Bounds on the magnetization of the Hubbard model on the stub chain at n = 2/3

Spin-½ electrons move on an infinite one-dimensional lattice with sites A, B and C in each cell. Each cell's bonds, with the far end's cell offset in brackets, are of two types:
  α (backbone): A–B, B–A(1)
  β (stubs): A–C
Coordination numbers are 3 for A, 2 for B, and 1 for C.

  H = −Σ_bonds t T_ij + Σ_sites U d_i,

with T_ij = Σ_σ (c†_iσ c_jσ + h.c.), n_i = n_i↑ + n_i↓ and d_i = n_i↑ n_i↓. Here t = 1 and U = 5. There are n = 2/3 electrons per site, or 2 per cell. Let m be twice the total Sᶻ per site, and e(m) the lowest energy per site at that m. How large can m be in a ground state, with and without a field term −b m?

Bounds are rounded outwards (lower ones down, upper ones up), the lines' intercepts down and trial values Φ up. Percentages come from the printed numbers, and the percentage of saturation is rounded up.

Lower bounds come from Anderson's argument. In a symmetry-averaged state equivalent terms have equal means, so one cell of H − μ Σ n_i − 2bSᶻ has the same mean as any cluster operator h with the same total coefficient for each type of term. That mean is at least the lowest level of h over all particle numbers. The coefficients are optimized on the sites B0 A1 B1 C1, and then on B0 A1 B1 C1 A2 B2 C2, there with T_ij and S_i·S_j allowed on further pairs (S_i the spin at i), in 2 s a point. Sites are named by position, so B1 is site B of cell 1. Upper bounds are from matrix-product states of bond dimension up to 56. The gap between the two is given relative to the energy 0.7686 that the lowest trial state gains over uncorrelated sites, filled at random so as to minimize just the on-site terms. These have energy 0.

At m = 1/6, with sites numbered from 1 as listed, the coefficients on four sites, at μ = 0.39 and b = 0, round to
  h = −2(T_12 + T_23)/2 − T_24 + 5 d_2 + 5(d_1 + d_3)/2 + 5 d_4 − 0.39 n_2 − 0.39(n_1 + n_3)/2 − 0.39 n_4.
With 0, 1, 2, … electrons the lowest levels are about 0.00, −2.06, −3.256, −3.257, −2.86, −0.84, 2.00, 6.74, 12.66. The proved minimum gives e ≥ [−3.2570 + 0.39 × 2]/3 ≥ −0.8257. A separate certificate, not shown, has less rounded coefficients, and its own minimum over all particle numbers gives −0.8256.

At m = 1/2, the coefficients on four sites, at μ = −0.214 and b = 0.496, round to
  h = −2(T_12 + T_23)/2 − T_24 + 5 d_2 + 5(d_1 + d_3)/2 + 5 d_4 + 0.214 n_2 + 0.214(n_1 + n_3)/2 + 0.214 n_4 − 0.992 Sᶻ_2 − 0.992(Sᶻ_1 + Sᶻ_3)/2 − 0.992 Sᶻ_4.
The levels are about 0.00, −1.97, −2.345, −2.345, −1.74, 0.79, 4.24, 9.30, 16.28. The proved minimum gives e ≥ [−2.3451 − 0.214 × 2 + 0.496 × 1.5]/3 ≥ −0.6764.

The table's other lower bounds, including all those on 7 sites, come from separate certificates that are not shown. Unless stated otherwise, what follows uses the better lower bound in each row. Full polarization is m = 2/3. Each certificate holds at every m, as a line of slope b below e(m).
m | lower bound, 4 sites | lower bound, 7 sites | upper bound | gap | the better bound's line
0 | −0.8256 | −0.7843 | −0.7686 | 2.0% | −0.7843
1/6 | −0.8256 | −0.7653 | −0.7317 | 4.4% | −0.8053 + 0.24m
2/9 | −0.8142 | −0.7507 | −0.7178 | 4.3% | −0.8145 + 0.287m
1/3 | −0.7591 | −0.7138 | −0.6880 | 3.4% | −0.8338 + 0.36m
4/9 | −0.7040 | −0.6691 | −0.6485 | 2.7% | −0.8696 + 0.451m
1/2 | −0.6764 | −0.6439 | −0.6270 | 2.2% | −0.8719 + 0.456m
2/3 | −0.5774 | −0.5655 | −0.5592 | 0.82% | –
At full polarization any large enough b will do, so no line is listed.

Without a field, no line may lie above a trial energy at the ground state's m. Here the state with m = 0 reaches −0.7686, so m ≤ (−0.7686 + 0.8053)/0.24 ≤ 0.16. That is 24% of saturation at most. By convexity and spin reversal e(0) is the minimum, so full polarization costs at least −0.5655 + 0.7686 = 0.2031 and at most −0.5592 + 0.7843 = 0.2251 per site. To beat the state with m = 4/9, saturation needs b ≥ (−0.5655 + 0.6485)/(2/9) ≥ 0.373.

In a field, m minimizes e − bm. A line a + sm and a trial value Φ of e − bm then require a + (s − b)m ≤ Φ.
  At b = 0.1 the state with m = 0 reaches −0.7686, so m ≤ (−0.7686 + 0.8145)/(0.287 − 0.1) ≤ 0.25.
  At b = 0.18 the state with m = 0 reaches −0.7686, so m ≤ (−0.7686 + 0.8338)/(0.36 − 0.18) ≤ 0.37.
  At b = 0.28 the state with m = 1/3 reaches −0.7813, so m ≤ (−0.7813 + 0.8719)/(0.456 − 0.28) ≤ 0.52.
  At b = 0.36 the state with m = 4/9 reaches −0.8085, so m ≥ (−0.8085 + 0.7843)/(0 − 0.36) ≥ 0.06.

Convexity also brackets the field that holds a given m between chords:
  m = 1/6: b ≥ (−0.7653 + 0.7686)/(1/6) ≥ 0.01 and b ≤ (−0.5592 + 0.7653)/0.5 ≤ 0.42
  m = 2/9: b ≥ (−0.7507 + 0.7686)/(2/9) ≥ 0.08 and b ≤ (−0.5592 + 0.7507)/(4/9) ≤ 0.44
  m = 1/3: b ≥ (−0.7138 + 0.7686)/(1/3) ≥ 0.16 and b ≤ (−0.5592 + 0.7138)/(1/3) ≤ 0.47
  m = 4/9: b ≥ (−0.6691 + 0.7317)/(5/18) ≥ 0.22 and b ≤ (−0.5592 + 0.6691)/(2/9) ≤ 0.50
  m = 1/2: b ≥ (−0.6439 + 0.7178)/(5/18) ≥ 0.26 and b ≤ (−0.5592 + 0.6439)/(1/6) ≤ 0.51